Exactly solvable pieces for the spin-1/2 Heisenberg model on the frustrated bilayer square-octagon lattice, J = (1/3, −1/4, 1, 1, 1)

Spins 1/2 sit on the infinite frustrated bilayer square-octagon lattice. Its 2D cell has eight sites (A1 to A8), and A5(0,−1) is A5 shifted by (0,−1) cells. Each cell's 28 bonds form five symmetry classes:
class 1, J₁ = 1/3: A1–A2, A1–A8, A2–A5, A3–A4, A3–A7, A4–A6, A5–A8, A6–A7 (in a layer, making squares)
class 2, J₂ = −1/4: A1–A5(0,−1), A2–A8(−1,0), A3–A6(−1,0), A4–A7(0,1) (in a layer, making dimers)
class 3, J₃ = 1: A1–A7, A2–A3, A4–A5, A6–A8 (rungs, making dimers)
class 4, J₄ = 1: A1–A3, A1–A6, A2–A4, A2–A7, A3–A5, A4–A8, A5–A6, A7–A8 (diagonals between the layers, making squares)
class 5, J₅ = 1: A1–A4(0,−1), A2–A6(−1,0), A3–A8(−1,0), A5–A7(0,1) (diagonals between the layers, making dimers)
H = Σ J Sᵢ·Sⱼ counts each bond once, with ħ = 1. Bound the ground-state energy per site, e.

Decimal bounds are rounded outwards (lower ones down, upper ones up). Gaps and percentages come from the printed numbers.

Let cₖ be the mean of ⟨S·S⟩ over class k. The classes have 1, 1/2, 1/2, 1 and 1/2 bonds per site, so e = (1/3)c₁ − (1/8)c₂ + (1/2)c₃ + c₄ + (1/2)c₅. An operator inequality on a small piece, averaged over its symmetry copies, constrains c₁, c₂, c₃, c₄ and c₅ in any state. Minimizing e under such constraints gives a lower bound. A piece's sites are numbered as listed, and a sum of spins shares its letter with its quantum number.

Single bonds allow −3/4 ≤ c₁, c₂, c₃, c₄, c₅ ≤ 1/4, so e ≥ −57/32, with the optimum c = (−3/4, 1/4, −3/4, −3/4, −3/4).

Stars.
(a) On the four-arm star {A1, A3, A6, A7, A4(0,−1)}, K = S₂+S₃+S₄+S₅ and T = S₁+K give S₁·K = (1/2)T(T+1) − (1/2)K(K+1) − 3/8, with minimum −3/2 at (K, T) = (2, 3/2) (next −1 at (1, 1/2), then 0 at (0, 1/2)). Its bonds 1–4 (class 3), 1–2, 1–3 (class 4) and 1–5 (class 5) give c₃ + 2c₄ + c₅ ≥ −3/2, which the last optimum's −3 violates.
(b) On the six-arm star {A1, A2, A3, A6, A7, A8, A4(0,−1)}, K = S₂+…+S₇ and T = S₁+K give S₁·K = (1/2)T(T+1) − (1/2)K(K+1) − 3/8, with minimum −2 at (K, T) = (3, 5/2) (next −3/2 at (2, 3/2), then −1 at (1, 1/2)). Its bonds 1–2, 1–6 (class 1), 1–5 (class 3), 1–3, 1–4 (class 4) and 1–7 (class 5) give 2c₁ + c₃ + 2c₄ + c₅ ≥ −2, which the last optimum's −9/2 violates.
By c₂ ≤ 1/4, (a) and (b), e = (1/8)(−c₂) + (1/3)(c₃ + 2c₄ + c₅) + (1/6)(2c₁ + c₃ + 2c₄ + c₅) ≥ −1/32 − 1/2 − 1/3 = −83/96, now at c = (−1/4, 1/4, −1/4, −1/2, −1/4).

Simplices.
(c) On the triangle {A1, A7, A4(0,−1)}, T = S₁+S₂+S₃ gives S₁·S₂ + S₁·S₃ + S₂·S₃ = (1/2)T(T+1) − 9/8, with minimum −3/4 at T = 1/2 (next 3/4 at 3/2). Its bonds 2–3 (class 2), 1–2 (class 3) and 1–3 (class 5) give c₂ + c₃ + c₅ ≥ −3/4, which the last optimum's −1/4 satisfies.
They gain nothing, as c = (−1/4, 1/4, −1/4, −1/4, −3/4) has the same energy and satisfies the earlier ones and both inequalities kept for these pieces. The other is c₁ + c₃ + c₄ ≥ −3/4, from equal weights on the triangle {A1, A3, A7}.

Complete multipartite pieces.
(d) On the square {A1, A5, A3, A6} (opposite corners first), K = S₁+S₂, L = S₃+S₄ and T = K+L give K·L = (1/2)T(T+1) − (1/2)L(L+1) − (1/2)K(K+1), with minimum −2 at (K, L, T) = (1, 1, 0) (next −1 at (1, 1, 1)). Its four bonds of class 4 give 4c₄ ≥ −2, which the last optimum's −1 satisfies.
They gain nothing, as c = (−1/4, 1/4, −1/4, −1/4, −3/4) still satisfies all 16 inequalities kept for these pieces. The others aren't listed here.

Pieces with weighted inner bonds.
(e) On the 5-site piece {A1, A4(0,−1), A7, A3, A6}, K = S₄+S₅, L = S₃+K, M = S₂+L and T = S₁+M give 3S₁·M + S₃·K = (3/2)T(T+1) − (3/2)M(M+1) + (1/2)L(L+1) − (1/2)K(K+1) − 3/2, with minimum −4 at (K, L, M, T) = (1, 1/2, 1, 1/2) and (1, 3/2, 2, 3/2) (next −3 at (0, 1/2, 1, 1/2)). Its bonds 3–4, 3–5 (class 1), 1–3 (class 3), 1–4, 1–5 (class 4) and 1–2 (class 5), counted with their weights, give 2c₁ + 3c₃ + 6c₄ + 3c₅ ≥ −4, which the last optimum's −5 violates.
By c₂ ≤ 1/4 and (e), e = (1/8)(−c₂) + (1/6)(2c₁ + 3c₃ + 6c₄ + 3c₅) ≥ −1/32 − 2/3 = −67/96, now at c = (−1/8, 1/4, −1/4, −1/4, −1/2).

Trial states give upper bounds.
Put A3, A4, A6 and A7 down and A1, A2, A5 and A8 up in every cell. Then 0 of 8, 0 of 4, 4 of 4, 8 of 8 and 4 of 4 bonds are antiparallel, so c = (1/4, 1/4, −1/4, −1/4, −1/4) and e ≤ −43/96 < −0.4479.
On each antiparallel bond, with i up and j down, now apply exp(−2iθ SˣᵢSʸⱼ), and write s = sin θ, u = cos θ. These gates commute, and a partner of spin S shortens a site's mean spin by u^(2S). Summing 2S over a site's partners gives m = 4. With g = uᵐ⁻¹, a gated bond's ⟨S·S⟩ is multiplied by gᵢgⱼ + s(gᵢ + gⱼ), and any other's by u^(2S) for each partner that its ends don't share:
  c₁ = (1/4)u⁴
  c₂ = (1/4)u⁴
  c₃ = −(1/4)u⁶ − (1/2)su³
  c₄ = −(1/4)u⁶ − (1/2)su³
  c₅ = −(1/4)u⁶ − (1/2)su³
At s = 0.28, c ≈ (0.21234, 0.21234, −0.31955, −0.31955, −0.31955) and e ≤ −0.5948.
Or isolate the tetrahedra {A1, A5(0,−1), A7, A4(0,−1)} and {A2, A8(−1,0), A3, A6(−1,0)}, repeated in every cell. Rotation-averaged ground states make all other bonds vanish. On {A1, A5(0,−1), A7, A4(0,−1)}, K = S₁+S₂, L = S₃+S₄ and T = K+L give K·L − (1/4)S₃·S₄ − (1/4)S₁·S₂ = (1/2)T(T+1) − (5/8)L(L+1) − (5/8)K(K+1) + 3/8, with minimum −17/8 at (K, L, T) = (1, 1, 0). So e ≤ (−2 × 17/8)/8 = −17/32 = −0.53125.

Each row keeps the pieces above it, except in the last column. Gaps run from the exact fractions above to the −0.5948 of the gated state, relative to its magnitude.
pieces added | inequalities kept for these pieces (the strongest for each left side) | e ≥ | gap | e ≥ from these and single bonds
single bonds | 10 | −1.7813 | 199% | −1.7813
stars | 56 | −0.8646 | 45% | −0.8646
simplices | 2 | −0.8646 | 45% | −1.1980
complete multipartite pieces | 16 | −0.8646 | 45% | −1.1146
pieces with weighted inner bonds | 331 | −0.6980 | 17% | −0.6980
The last column also rests on:
  2c₃ + 2c₅ ≥ −2, from equal weights on the square {A1, A5(0,−1), A7, A4(0,−1)} (opposite corners first)
  2c₁ + 4c₄ ≥ −5/2, from equal weights on the complete bipartite graph of 2 + 3 sites {A1, A5, A2, A3, A6}
  for simplices, e = (7/24)(−c₂) + (2/3)c₄ + (1/3)c₅ + (1/6)(c₂ + c₃ + c₅) + (1/3)(c₁ + c₃ + c₄) ≥ −7/96 − 1/2 − 1/4 − 1/8 − 1/4 = −115/96
  for complete multipartite pieces, e = (1/8)(−c₂) + (1/12)(4c₄) + (1/4)(2c₃ + 2c₅) + (1/6)(2c₁ + 4c₄) ≥ −1/32 − 1/6 − 1/2 − 5/12 = −107/96
Of the inequalities kept in all rows together, 397 aren't printed above, as no bound in the table needs them.

So −0.6980 ≤ e ≤ −0.5948. The gated state leaves slack 0.0377 in c₂ ≤ 1/4 and 0.5901 in (e). Multiplied by 1/8 and 1/6, that is 5% and 95% of the gap of 0.1032. With e ≤ −0.5948, single bonds and the lettered inequalities force c₁ ≥ −0.655; c₂ ≥ −0.575; −0.500 ≤ c₄ ≤ 0.155.

Varying J₄ alone also uses:
  −2c₂ − 2c₃ + c₅ ≥ −3/4, from weights 1 (2–3) and −2 (1–2, 1–3) on the triangle {A1, A7, A5(0,−1)}
  2c₁ + 2c₃ + c₄ + 2c₅ ≥ −9/4, from weights 2 (1–2, 1–3, 1–4) and 1 (3–4) on the tailed triangle {A1, A4(0,−1), A2, A7}
  c₁ + 2c₃ + 2c₄ + 2c₅ ≥ −9/4, from weights 2 (1–2, 1–3, 1–4) and 1 (3–4) on the tailed triangle {A1, A4(0,−1), A3, A7}
  5c₁ + c₂ + 5c₃ + 5c₄ + 4c₅ ≥ −5, from weights 4 (1–2, 1–3, 1–4, 1–5) and 1 (2–3, 2–4, 2–5, 4–5) on the 5-site piece {A1, A7, A4(0,−1), A2, A3}
The bound is then a broken line:
J₄ | optimal c | e ≥
0 to 1/6 | (−1/4, 1/4, −1/4, 1/4, −3/4) | −59/96 + (1/4)J₄
1/6 to 5/12 | (−1/12, 1/4, −5/12, −1/12, −7/12) | −161/288 − (1/12)J₄
5/12 to 53/102 | (−11/84, 1/4, −19/84, −11/84, −59/84) | −1087/2016 − (11/84)J₄
53/102 to 1 | (−23/196, 1/4, −41/196, −37/196, −131/196) | −2395/4704 − (37/196)J₄
1 to 2 | (0, 1/4, −1/12, −1/2, −1/4) | −19/96 − (1/2)J₄